Weighted clusters for the SU(4) Heisenberg model on the kagome lattice with centred triangles, J = (1, 1)

SU(4) spins, each with four colours, sit on the infinite kagome lattice with centred triangles. Its 2D cell has five sites (A1 to A3, B1, B2), and A2(0,1) is A2 shifted by (0,1) cells. Each cell's twelve bonds form two symmetry classes:
class 1, J₁ = 1: A1–A2, A1–A2(0,1), A1–A3, A1–A3(−1,1), A2–A3, A2–A3(−1,0) (making a connected net)
class 2, J₂ = 1: A1–B1, A1–B2(0,1), A2–B1, A2–B2, A3–B1, A3–B2(1,0) (spokes, making a connected net)
H = Σ J Pᵢⱼ counts each bond once. Pᵢⱼ swaps two sites' colours. Bound the ground-state energy per site, e.

Bounds are rounded outwards (lower ones down, upper ones up), and a tiny safety margin can shift even round values. Unless stated otherwise, gaps and percentages come from the printed numbers.

Let p₁, p₂ be the means of ⟨P⟩ over each class. Then e = 1.2 p₁ + 1.2 p₂. The contents of Young diagrams with at most four rows show p₂ ≥ −1 on a bond and 4p₁ + 2p₂ ≥ −3 on a six-arm star (A1, A2, A3, B1, A2(0,1), B2(0,1), A3(−1,1)). Multiplying by 0.6 and 0.3 and summing gives e ≥ −1.5000.

Any state bounds e from above. These repeat a unit along the given cell vectors, perhaps with commuting or disjoint gates on top, so that interval arithmetic can evaluate them on the infinite lattice.
optimized unit | repeated by | e ≤
five unentangled spins | (1,0) (0,1) | 10⁻⁶
one 8-site and two 6-site clusters | (2,−4) (1,0) | −0.9274
one 8-site and two 6-site clusters joined by seven 2-site gates | (2,−4) (1,0) | −0.9709

For Anderson's cluster bound, spread one cell's total couplings, 6 for p₁ and 6 for p₂, over the matching terms in a cluster, to make an operator W. Averaged over its symmetry copies, ⟨W⟩ = 5e in the ground state, so e ≥ λ/5 for its lowest eigenvalue λ. The weights can be tuned, and other terms added with weights that cancel over equivalent places, since neither changes that average. These are five of 37 clusters tried with tuned weights, each the best trade-off of bound and simplicity in its size range, except III, picked as a weaker contrast:
I, B1 with its three neighbours and one further site: B1, A1, B2(0,1), A2, A3
II, A1 with its six neighbours: A1, B1, B2(0,1), A2, A3, A2(0,1), A3(−1,1)
III, B1 with its three neighbours and three further sites: B1, A1, A2, A3, B2, B2(1,0), B2(0,1)
IV, A1 with its six neighbours and one further site: A1, B1, A2, A3, B2(0,1), A2(0,1), A3(−1,1), B1(−1,1)
V, B1 with its three neighbours and five further sites: B1, A1, B2(0,1), A2, A3, A2(0,1), A3(−1,1), B2, B2(1,0)

The table has certified lower bounds on e, with the number of free weights in brackets. The gap is from a row's best bound to the best trial state's energy, relative to 1.5709, that state's depth below the infinite-temperature energy 0.6.
cluster | sites | bonds by class | equal weights | tuned weights | added pair terms | added three-site terms | gap | seconds
I | 5 | 3+4 | −2.0867 | −1.8001 (3) | none free | −1.8001 (4) | 53% | 0.2
II | 7 | 6+6 | −1.8001 | −1.3442 (2) | none free | −1.3402 (3) | 24% | 0.3
III | 7 | 3+6 | −1.7543 | −1.6215 (1) | none free | none free | 41% | 0.3
IV | 8 | 6+7 | −1.7730 | −1.3261 (11) | −1.3114 (19) | −1.3071 (50) | 21% | 2
V | 9 | 6+8 | −1.6781 | −1.3071 (7) | −1.2928 (12) | not run | 20% | 1
On V, tuned weights close 52% of the gap from −1.6781 and added pair terms 2.0%.

Number the sites of V from 1 to 9. Each row's terms share its weight evenly.
for | terms | equal weight | mean in a ground state of that W | tuned weight
p₁ | 2–4, 2–5 | 2 | −0.165 | 3.476
p₁ | 2–6, 2–7 | 2 | −0.800 | 2.146
p₁ | 4–5 | 1 | −0.880 | 0.367
p₁ | 6–7 | 1 | −1.000 | 0.011
p₂ | 1–2 | 0.75 | −0.162 | 1.575
p₂ | 1–4, 1–5 | 1.5 | −0.969 | 0.701
p₂ | 2–3 | 0.75 | −0.778 | 1.945
p₂ | 3–6, 3–7 | 1.5 | −0.999 | −0.067
p₂ | 4–8, 5–9 | 1.5 | −0.614 | 1.846
Equal weights let p₂ be −0.999 on 3–6 but −0.162 on the equivalent 1–2. Tuning gives these two terms the weights −0.034 and 1.6, and both means become −0.714 in a mixture of the tuned W's lowest states. For the Young diagrams [3,2,2,2], [4,3,1,1], [5,2,1,1], [4,2,2,1], [3,3,2,1], W's lowest levels are −6.5360, −6.5353, −6.5345, −6.4831, −6.4726, and no other sector goes below the least of them. With these rounded weights, interval Cholesky factorization proves W ≥ −6.5360, so e ≥ −1.3072. The table's −1.3071 comes from a separate certificate, with the weights tuned to seven decimals.

That optimum still tells apart operators that the lattice makes equivalent. Added terms equalize the sets (a) and (b) in turn, each the best of up to four tried, using four of the five further free weights.
set | added terms | mean just before its turn | weight
(a) | P on 1–6, 1–7 | 0.312 | −0.22
(a) | P on 2–8, 2–9 | 0.500 | 0.46
(a) | P on 3–4, 3–5 | 0.323 | −0.24
(a) | P on 4–9, 5–8 | 0.128 | 0
(b) | P on 1–3 | −0.261 | −0.29
(b) | P on 1–8, 1–9 | −0.114 | 0.29
The nine earlier weights are now 3.21, 2.26, 0.5, 0.03, 2.1, 0.26, 2.48, −0.09, 1.25. With this rounding, W ≥ −6.4671, so e ≥ −1.2935, a gain of 0.0137. With unrounded weights, the two steps bring 70% and 30% of the gain. The table's −1.2928 comes from a separate certificate, with all twelve free weights tuned to seven decimals.

The best lower bound is the table's entry for V with added pair terms, whose certificate isn't printed. So −1.2928 ≤ e ≤ −0.9709, which is 0.9709 to 1.2928 below the unentangled state's 0.
uncertified mean | optimum of cluster V | best trial state | difference × coefficient in e
p₁ | −0.3522 | −0.2623 | 0.1079
p₂ | −0.7251 | −0.5468 | 0.2140
The last column adds up to 0.3219, which is cluster V's gap.

Retuning cluster IV, without added terms, at other values of J₂ gives these bounds, beside its uncertified means:
J₂ | e ≥ | p₁ | p₂
0.25 | −0.8585 | −0.72 | 0.02
0.5 | −0.9001 | −0.51 | −0.48
0.75 | −1.1055 | −0.38 | −0.72
1.25 | −1.5516 | −0.35 | −0.76
1.5 | −1.7789 | −0.34 | −0.76
2 | −2.2360 | −0.34 | −0.76
Used as a trial state at another J₂, the original ground state has energy e + (1.2 p₂)(J₂ − 1), which can't be below that row's bound. Since e ≤ −0.9709, J₂ = 0.25 gives p₂ ≤ (−0.8585 + 0.9709)/(−0.9) ≤ −0.124.